A moment hierarchy for spins 1 on a polyhedron of 10 quadrilaterals and 8 hexagons

All 28 sites have spin s = 1. H = Σ J Sᵢ·Sⱼ over 44 bonds:
J = 1 on the path 1–2–…–28, 1–8, 1–20, 2–21, 3–24, 4–7, 5–28, 6–13, 9–12, 10–19, 11–14, 13–28, 14–27, 15–18, 16–27, 17–22, 23–26, 25–28
It has 2.3×10¹³ states and 8 site symmetries. Enclose its ground-state energy E₀.

Bounds are rounded outwards (lower ones down, upper ones up). Gaps and percentages come from the printed bounds.

Luttinger–Tisza. As a matrix, J + diag(μ) ⪰ 0 for μ = 3 on {1…12,15…26} and 4 on {13,14,27,28}. Then H + ½Σ μSᵢ² is a sum of squares, and E₀ ≥ −½Σ μ s(s+1) = −½(24×3×2 + 4×4×2) ≥ −88.000. With s² instead, unentangled states have ⟨H⟩ ≥ −44.000.

Or split H into solvable pieces and their symmetry images, and add up the minima. S(A) sums the spins on the sites A:
  0.5 S₁₃·S(6,12,14,28) ≥ −0.5×1×(4 + 1) = −2.5; likewise S₁₄·S(11,13,15,27), S₂₇·S(14,16,26,28) and S₂₈·S(5,13,25,27)
  0.5 S₁·S(2,8,20) ≥ −0.5×1×(3 + 1) = −2; likewise S₂·S(1,3,21), S₂₀·S(1,19,21) and S₂₁·S(2,20,22)
  0.5 S₃·S(2,4,24) ≥ −0.5×1×(3 + 1) = −2; likewise S₈·S(1,7,9), S₁₉·S(10,18,20) and S₂₂·S(17,21,23)
  0.5 S₄·S(3,5,7) ≥ −0.5×1×(3 + 1) = −2 [8 images]
  0.5 S₅·S(4,6,28) ≥ −0.5×1×(3 + 1) = −2 [8 images]
Pairs in several pieces get their full J: 2×0.5 = 1 on 1–2, 1–8, 3–4, 4–5, 4–7, 5–6, 5–28, 13–14 (and pairs equivalent by symmetry). So E₀ ≥ −4×2.5 − 4×2 − 4×2 − 8×2 − 8×2 = −58. Luttinger–Tisza's optimum would make 0.5 S₁₃·S(6,12,14,28) ≈ −4.0, below its minimum.

Singlets on 1–8, 2–21, 3–24, 4–7, 5–6, 9–12, 10–11, 13–14, 15–18, 16–27, 17–22, 19–20, 23–26, 25–28 give E₀ ≤ −14×2 = −28.

Matrix-product states of spin 0 keeping 10, 30, 100 and 300 multiplets (56 s) certify E₀ ≤ −52.855, −53.733, −54.010 and −54.048. From below, minimize ⟨H⟩ over moments that obey ⟨O†O⟩ ≥ 0 for O in a growing span of operators, and two commutator conditions that any ground state meets. Quadratics are Sᵢ·Sⱼ, Sᵢ×Sⱼ and the symmetric traceless tensors SᵢᵃSⱼᵇ (also with i = j). Gaps are relative to the best trial energy, −54.048:
  the identity and the 28 spins, which is Luttinger–Tisza with the best μ (59 moments, <0.1 s): E₀ ≥ −88.000, gap 63%
  + quadratics on the 44 bonds (641 moments, 0.3 s): E₀ ≥ −55.627, gap 2.9%
  + ⟨[H, Sᵢ·Sⱼ×Sₖ]⟩ = 0 on connected sites, where it needs no new moments (641 moments, 0.4 s): no equation qualifies yet, so no gain
  + ⟨[O†, [H, O]]⟩ ≥ 0 on bonds (657 moments, 0.8 s): no gain at this precision
So −1.9867 ≤ E₀/28 ≤ −1.9302. Entanglement gains at least −44 + 54.048 = 10.048, and the enclosure's width, 1.579, is 16% of that.

The quadratics gain 32.373 in reaching −55.627. That bound falls to −59.515 (12% of the gain lost) without Sᵢ·Sⱼ, falls to −76.192 (64% of the gain lost) without Sᵢ×Sⱼ and barely changes without the tensors.

Uncertified mean ⟨Sᵢ·Sⱼ⟩ in the last relaxation (trial state in brackets), for 64 of the 378 pairs:
  distance 1: −1.288 (−1.257) on 4 pairs like 1–2, −1.264 (−1.220) on 4 pairs like 1–8, −1.264 (−1.219) on 8 pairs like 3–4, −1.296 (−1.265) on 8 pairs like 4–5, −1.288 (−1.259) on 4 pairs like 4–7, −1.324 (−1.302) on 4 pairs like 5–6, −1.220 (−1.177) on 8 pairs like 5–28
  distance 2: 0.948 (0.838) on 8 pairs like 1–3
  distance 3: −0.863 (−0.786) on 8 pairs like 1–4
  distance 4: 0.842 (0.727) on 8 pairs like 1–5
The pieces' gap of 7.3% arises as the trial state's unrounded correlations give 0.5 S₁₃·S(6,12,14,28) ≈ −2.33 against −2.5, 0.5 S₁·S(2,8,20) ≈ −1.87 against −2, 0.5 S₃·S(2,4,24) ≈ −1.83 against −2, 0.5 S₄·S(3,5,7) ≈ −1.87 against −2 and 0.5 S₅·S(4,6,28) ≈ −1.87 against −2.

With ⟨H⟩ at most the trial energy, quadratics and commutators certify that in any ground state ⟨Sᵢ·Sⱼ⟩, averaged over the 8 pairs like 5–28, is in [−1.453, −0.798], out of [−2, 1]. Likewise S(S+1) ≤ 74.1, so the total spin is at most 8. As no loop is frustrated, Lieb–Mattis does better, and gives exactly 0.